Ising model on the ABC-stacked kagome lattice, with J₁, J₂, J₃, W and h

The infinite ABC-stacked kagome lattice has sites (3,0,0), (1,1,0), (0,1,1), repeated with periods (2,0,1), (0,2,−1) and (−2,2,1), with metric R² = x² + xy + y² + 4z². Each site has a spin σ = ±1, and H = Σ J σᵢσⱼ + Σ W σᵢσⱼσₖ − Σ h σᵢ, counting each pair once, with couplings labelled by symmetry class. W acts on every image of the triangle (1,1,0), (0,1,1), (1,2,1) (2 per site).

class | R² | example | pairs per site
1 | 3 | (3,0,0) to (1,1,0) | 2
2 | 5 | (1,1,0) to (0,1,1) | 2
3 | 8 | (−2,1,0) to (0,1,1) | 2

Bound the ground-state energy per site, E₀, for (J₁, J₂, J₃, W, h) = (3, 2, 1, 1, 24), (20, 12, 20, 3, 33) and (12, −2, 1, 2, 5).

With spatial averages M = ⟨σ⟩, C = ⟨σᵢσⱼ⟩ and T = ⟨σᵢσⱼσₖ⟩, the energy per site is E = 2J₁C₁ + 2J₂C₂ + 2J₃C₃ + 2WT − hM. An inequality that holds in every state of a small cluster can be averaged over all the cluster's symmetry images. That makes it a linear constraint on these moments in any configuration, periodic or not. Below, a, b, c, … are the values on a cluster's sites, in order, and brackets give the classes of their pairs. Each step adds a constraint that the last optimum violates, and minimizes E again. The steps were picked from a wider search, with the final certificate known.

For (3, 2, 1, 1, 24), E = −24M + 6C₁ + 4C₂ + 2C₃ + 2T. Term by term, E ≥ −38 at the moments (M, C₁, C₂, C₃, T) = (1, −1, −1, −1, −1).
On the pair a (3,0,0), b (1,1,0) [in class 1], L₁ = ⟨(1−a)(1−b)⟩ = 1 − 2M + C₁ ≥ 0. It was −2 at the last optimum; now linear programming gives E ≥ −26 at (1, 1, −1, −1, −1).
On (1,1,0), (0,1,1) [in class 2], L₂ = ⟨(1−a)(1−b)⟩ = 1 − 2M + C₂ ≥ 0. It was −2; now E ≥ −18 at (1, 1, 1, −1, −1).
On (−2,1,0), (0,1,1) [in class 3], L₃ = ⟨(1−a)(1−b)⟩ = 1 − 2M + C₃ ≥ 0. It was −2; now E ≥ −14 at (1, 1, 1, 1, −1).
On the triangle a (1,1,0), b (0,1,1), c (1,2,1) [bc in class 1; abc in T], ⟨(1−a)(1−b)(1+c) + (1−a)(1+b)(1−c)⟩ = 2 − 2M − 2C₁ + 2T, so L₄ = 1 − M − C₁ + T ≥ 0. It was −2, but (1/3, −1/3, −1/3, −1/3, −1) still reaches −14.
On the rectangle a (2,−1,0), b (1,1,0), c (1,−1,1), d (0,1,1) [ab, cd in class 1; ac, bd in 2; ad, bc in 3], ⟨(a+b+c+d−1)²⟩ = 5 − 8M + 4C₁ + 4C₂ + 4C₃ ≥ 1, as the sum is odd, so L₅ = 1 − 2M + C₁ + C₂ + C₃ ≥ 0. It was −2/3; now E ≥ −13 at (1/2, 0, 0, 0, −1/2).
The certificate is E + 13 = (13/2)L₁ + (5/2)L₂ + (1/2)L₃ + 2L₄ + (3/2)L₅, in which no term is negative. From above, a search of periodic cells suggests σ = −1 only at (1,−2,0), (1,1,0), (3,−2,1), (−1,3,1), (2,3,1), (2,1,2), with periods (4,0,2), (0,4,−2), (−4,4,2) (24-site cell). Per cell 24 of 48, 24 of 48 and 24 of 48 pairs are antiparallel, which matches the optimum, so E₀ = −13.
Relative to the ordering energy (a uniformly random configuration’s energy minus this one’s), 13, the gap went 192%, 100%, 38%, 7.7%, 7.7%, 0, and dropping one constraint reopens it to 100% (L₁), 38% (L₂), 7.7% (L₃), 7.7% (L₄) or 7.7% (L₅). For general couplings the multipliers are (4J₁ − 4J₂ − 4J₃ + 2W + h)/4 on L₁, (4J₂ + h − 4J₁ − 4J₃ − 6W)/4 on L₂, (4J₃ + h − 4J₁ − 4J₂ − 6W)/4 on L₃, 2W on L₄ and (4J₁ + 4J₂ + 4J₃ + 6W − h)/4 on L₅. Varying h alone, the proof holds for 22 ≤ h ≤ 30. Below 22 the structure is beaten by σ = −1 only where x + 2z ≡ 1 mod 4 (6-site cell), with moments (1/3, −1/3, −1/3, 1/3, −1). Above 30 it is beaten by σ = +1 everywhere, with moments (1, 1, 1, 1, 1).

For (20, 12, 20, 3, 33), E = −33M + 40C₁ + 24C₂ + 40C₃ + 6T. With L₁ to L₅, E ≥ −77 at (−1, −1, −1, −1, −1).
On (2,−1,0), (1,1,0), (0,1,1) [ab in 1; bc in 2; ac in 3], (a+b+c)² ≥ 1 gives L₆ = 1 + C₁ + C₂ + C₃ ≥ 0. It was −2; now E ≥ −62 at (0, −1, 1, −1, −1).
On (2,−1,0), (3,0,0), (1,1,0) [all pairs in class 1], (a+b+c)² ≥ 1 gives L₇ = 1 + 3C₁ ≥ 0. It was −2; now E ≥ −154/3 at (0, −1/3, 1/3, −1, −1).
On (1,1,0), (0,1,1), (1,2,1) [bc in 1; ab, ac in 2; abc in T], L₈ = ⟨(1+a)(1−b)(1−c)⟩ = 1 − M + C₁ − 2C₂ + T ≥ 0. It was −1; now E ≥ −46 at (0, 0, 0, −1, −1).
The certificate is E + 46 = (83/6)L₅ + (125/6)L₆ + (16/3)L₈ + (16/3)(1 + C₃) + (2/3)(1 + T). Take σ = −1 only at (1,1,0), (−1,2,0), (0,3,0), (3,3,0), (0,1,1), (1,2,1), with periods (4,0,−1), (4,−4,1), (0,4,1) (12-site cell). Per cell 12 of 24, 12 of 24 and 24 of 24 pairs are antiparallel, which matches the optimum, so E₀ = −46.
Relative to the ordering energy, 46, the gap went 67%, 35%, 12%, 0, and dropping one constraint reopens it to 12% (L₅), 33% (L₆) or 12% (L₈). The simpler choice of σ = −1 only where x + y + z ≡ 0 mod 2 (6-site cell) has moments (0, −1/3, 1/3, −1, 0), so the certificate's nonzero term is 1 + T = 1, and it lies (2/3)·1 = 2/3 above the lower bound.

For (12, −2, 1, 2, 5), E = −5M + 24C₁ − 4C₂ + 2C₃ + 4T. With L₁ to L₈, E ≥ −37/3 at (0, −1/3, −1/6, −1/2, −1).
On the sites of L₈, L₉ = ⟨(1+a)(1+b)(1+c)⟩ = 1 + 3M + C₁ + 2C₂ + T ≥ 0. It was −2/3; now E ≥ −12 at (0, −1/3, 0, −2/3, −2/3).
The certificate is E + 12 = (3/2)L₅ + (1/2)L₆ + 6L₇ + (7/2)L₈ + (1/2)L₉. Take σ = −1 only where 3x + y ≡ 0, 1, 4, 7 mod 8 (12-site cell). Per cell 16 of 24, 12 of 24 and 20 of 24 pairs are antiparallel, which matches the optimum, so E₀ = −12.
Relative to the ordering energy, 12, the gap went 2.8%, 0, and dropping one constraint reopens it to 8.3% (L₅), 0.93% (L₆), 100% (L₇), 53% (L₈) or 2.8% (L₉). For general couplings the multipliers are (2J₂ − 2J₃ + 2W + h)/2 on L₅, (6J₃ − 2J₂ − 2W − h)/2 on L₆, (2J₁ − 2J₃ − 2W)/3 on L₇, (J₃ + 2W − J₂)/2 on L₈ and (J₂ − J₃ + 2W)/2 on L₉. Varying h alone, the proof holds for 2 ≤ h ≤ 6. Above 6 the structure is beaten by σ = −1 only where x + 2z ≡ 1 mod 4 (6-site cell), with moments (1/3, −1/3, −1/3, 1/3, −1).

The searches whose results were kept took 0.9 s.